Conserved strings in an Ising model with transverse fields on some sites on a strip of four triangles

Each site has a spin ½ with Pauli matrices X, Y, Z, and a string is a product of these. Find the lowest eigenvalue E₀, and the next, of
  (a) H = −4Z₁Z₂ − 4Z₁Z₃ − 2Z₂Z₃ − 4Z₂Z₄ − 2Z₃Z₄ − 4Z₃Z₅ − 2Z₄Z₅ − 4Z₄Z₆ − 4Z₅Z₆ − 3X₂
  (b) H = −2Z₁Z₂ − 2Z₁Z₃ − 2Z₂Z₃ − 2Z₂Z₄ − 2Z₃Z₄ − 2Z₃Z₅ − 2Z₄Z₅ − 2Z₄Z₆ − 2Z₅Z₆ − 3X₆
  (c) H = −Z₁Z₂ − Z₁Z₃ + 3Z₂Z₃ − Z₂Z₄ − Z₃Z₄ − Z₃Z₅ + 3Z₄Z₅ − Z₄Z₆ − Z₅Z₆ − X₁ − X₄

Lower bounds are rounded down. Percentages come from the rounded numbers as printed.

(a) A sum Σ aP of mutually anticommuting strings squares to Σ a², so it is at least −√(Σ a²). Splitting the terms into such groups,
  −3X₂ − 4Z₁Z₂ ≥ −√(9 + 16) = −5
  −4Z₁Z₃ − 2Z₂Z₃ − 4Z₂Z₄ − 2Z₃Z₄ − 4Z₃Z₅ − 2Z₄Z₅ − 4Z₄Z₆ − 4Z₅Z₆ ≥ −26 (term by term)
and E₀ ≥ −31.

The independent strings q₁ = Z₁Z₃, q₂ = Z₁Z₄, q₃ = Z₃Z₅ and q₄ = Z₄Z₆ commute with each other and with every term, so each can be set to ±1. Since Z₂Z₃ = q₁·Z₁Z₂, Z₂Z₄ = q₂·Z₁Z₂, Z₁Z₃ = q₁, Z₃Z₄ = q₁q₂, Z₃Z₅ = q₃, Z₄Z₅ = q₁q₂q₃, Z₄Z₆ = q₄, Z₅Z₆ = q₁q₂q₃q₄,
  H = −4q₁ − 2q₁q₂ − 4q₃ − 2q₁q₂q₃ − 4q₄ − 4q₁q₂q₃q₄ + (−4 − 2q₁ − 4q₂)Z₁Z₂ − 3X₂.
Here Z₁Z₂ and X₂ anticommute. In a sector their sum is traceless, and gives a square root with either sign.

Each row is a sector. Its lowest level is the constant, if any, minus the length of each vector of coefficients.
q₁ q₂ q₃ q₄ | constant | coefficients of Z₁Z₂, X₂ | lowest level
+ + + + | −20 | (−10, −3) | −20 − √109 ≈ −30.440
+ + + − | −4 | (−10, −3) | −4 − √109 ≈ −14.440
+ + − + | 0 | (−10, −3) | −√109 ≈ −10.440
+ + − − | 0 | (−10, −3) | −√109 ≈ −10.440
+ − + + | −4 | (−2, −3) | −4 − √13 ≈ −7.606
+ − + − | −4 | (−2, −3) | −4 − √13 ≈ −7.606
+ − − + | −8 | (−2, −3) | −8 − √13 ≈ −11.606
+ − − − | 8 | (−2, −3) | 8 − √13 ≈ 4.394
− + + + | 4 | (−6, −3) | 4 − 3√5 ≈ −2.708
− + + − | 4 | (−6, −3) | 4 − 3√5 ≈ −2.708
− + − + | 0 | (−6, −3) | −3√5 ≈ −6.708
− + − − | 16 | (−6, −3) | 16 − 3√5 ≈ 9.292
− − + + | −12 | (2, −3) | −12 − √13 ≈ −15.606
− − + − | 4 | (2, −3) | 4 − √13 ≈ 0.394
− − − + | 8 | (2, −3) | 8 − √13 ≈ 4.394
− − − − | 8 | (2, −3) | 8 − √13 ≈ 4.394

Each choice of the q's and of the roots' signs holds two states. So E₀ = −20 − √109 ≈ −30.4403, with two states. The next level is −12 − √13, and the gap is 8 − √13 + √109 ≈ 14.8348. The first bound was 1.8% too low.

(b) Grouping the terms,
  −3X₆ − 2Z₄Z₆ ≥ −√(9 + 4) = −√13
  −2Z₁Z₂ − 2Z₁Z₃ − 2Z₂Z₃ − 2Z₂Z₄ − 2Z₃Z₄ − 2Z₃Z₅ − 2Z₄Z₅ − 2Z₅Z₆ ≥ −16 (term by term)
and E₀ ≥ −16 − √13 ≥ −19.6056.

The independent strings q₁ = Z₁Z₂, q₂ = Z₁Z₃, q₃ = Z₂Z₄ and q₄ = Z₃Z₅ commute with each other and with every term, so each can be set to ±1. Since Z₅Z₆ = q₁q₂q₃q₄·Z₄Z₆, Z₁Z₂ = q₁, Z₁Z₃ = q₂, Z₂Z₃ = q₁q₂, Z₂Z₄ = q₃, Z₃Z₄ = q₁q₂q₃, Z₃Z₅ = q₄, Z₄Z₅ = q₁q₂q₃q₄,
  H = −2q₁ − 2q₂ − 2q₁q₂ − 2q₃ − 2q₁q₂q₃ − 2q₄ − 2q₁q₂q₃q₄ + (−2 − 2q₁q₂q₃q₄)Z₄Z₆ − 3X₆.
Here Z₄Z₆ and X₆ anticommute. In a sector their sum is traceless, and gives a square root with either sign.

q₁ q₂ q₃ q₄ | constant | coefficients of Z₄Z₆, X₆ | lowest level
+ + + + | −14 | (−4, −3) | −19
+ + + − | −6 | (0, −3) | −9
+ + − + | −2 | (0, −3) | −5
+ + − − | −2 | (−4, −3) | −7
+ − + + | 2 | (0, −3) | −1
+ − + − | 2 | (−4, −3) | −3
+ − − + | −2 | (−4, −3) | −7
+ − − − | 6 | (0, −3) | 3
− + + + | 2 | (0, −3) | −1
− + + − | 2 | (−4, −3) | −3
− + − + | −2 | (−4, −3) | −7
− + − − | 6 | (0, −3) | 3
− − + + | −6 | (−4, −3) | −11
− − + − | 2 | (0, −3) | −1
− − − + | 6 | (0, −3) | 3
− − − − | 6 | (−4, −3) | 1

Each choice of the q's and of the roots' signs holds two states. So E₀ = −19, with two states. The next level is −11, and the gap is 8. The first bound was 3.2% too low.

(c) Grouping the terms,
  −X₁ − Z₁Z₂ ≥ −√(1 + 1) = −√2
  −X₄ + 3Z₄Z₅ ≥ −√(1 + 9) = −√10
  −Z₁Z₃ + 3Z₂Z₃ − Z₂Z₄ − Z₃Z₄ − Z₃Z₅ − Z₄Z₆ − Z₅Z₆ ≥ −9 (term by term)
and E₀ ≥ −9 − √2 − √10 ≥ −13.5765.

The independent strings q₁ = Z₂Z₃, q₂ = Z₂Z₅ and q₃ = Z₂Z₆ commute with each other and with every term, so each can be set to ±1. Since Z₁Z₃ = q₁·Z₁Z₂, Z₃Z₄ = q₁·Z₂Z₄, Z₄Z₅ = q₂·Z₂Z₄, Z₄Z₆ = q₃·Z₂Z₄, Z₂Z₃ = q₁, Z₃Z₅ = q₁q₂, Z₅Z₆ = q₂q₃,
  H = 3q₁ − q₁q₂ − q₂q₃ + (−1 − q₁)Z₁Z₂ − X₁ + (−1 − q₁ + 3q₂ − q₃)Z₂Z₄ − X₄.
Here Z₁Z₂ and X₁ anticommute, and Z₂Z₄ and X₄ anticommute, while the two groups commute. In a sector both groups and their product are traceless, so each gives a square root with either sign.

q₁ q₂ q₃ | constant | coefficients of Z₁Z₂, X₁ | coefficients of Z₂Z₄, X₄ | lowest level
+ + + | 1 | (−2, −1) | (0, −1) | −√5 ≈ −2.236
+ + − | 3 | (−2, −1) | (2, −1) | 3 − 2√5 ≈ −1.472
+ − + | 5 | (−2, −1) | (−6, −1) | 5 − √5 − √37 ≈ −3.319
+ − − | 3 | (−2, −1) | (−4, −1) | 3 − √5 − √17 ≈ −3.359
− + + | −3 | (0, −1) | (2, −1) | −4 − √5 ≈ −6.236
− + − | −1 | (0, −1) | (4, −1) | −2 − √17 ≈ −6.123
− − + | −3 | (0, −1) | (−4, −1) | −4 − √17 ≈ −8.123
− − − | −5 | (0, −1) | (−2, −1) | −6 − √5 ≈ −8.236

Each choice of the q's and of the roots' signs holds two states. So E₀ = −6 − √5 ≈ −8.2361, with two states. The next level is −4 − √17, and the gap is 2 + √5 − √17 ≈ 0.1130. The first bound was 65% too low.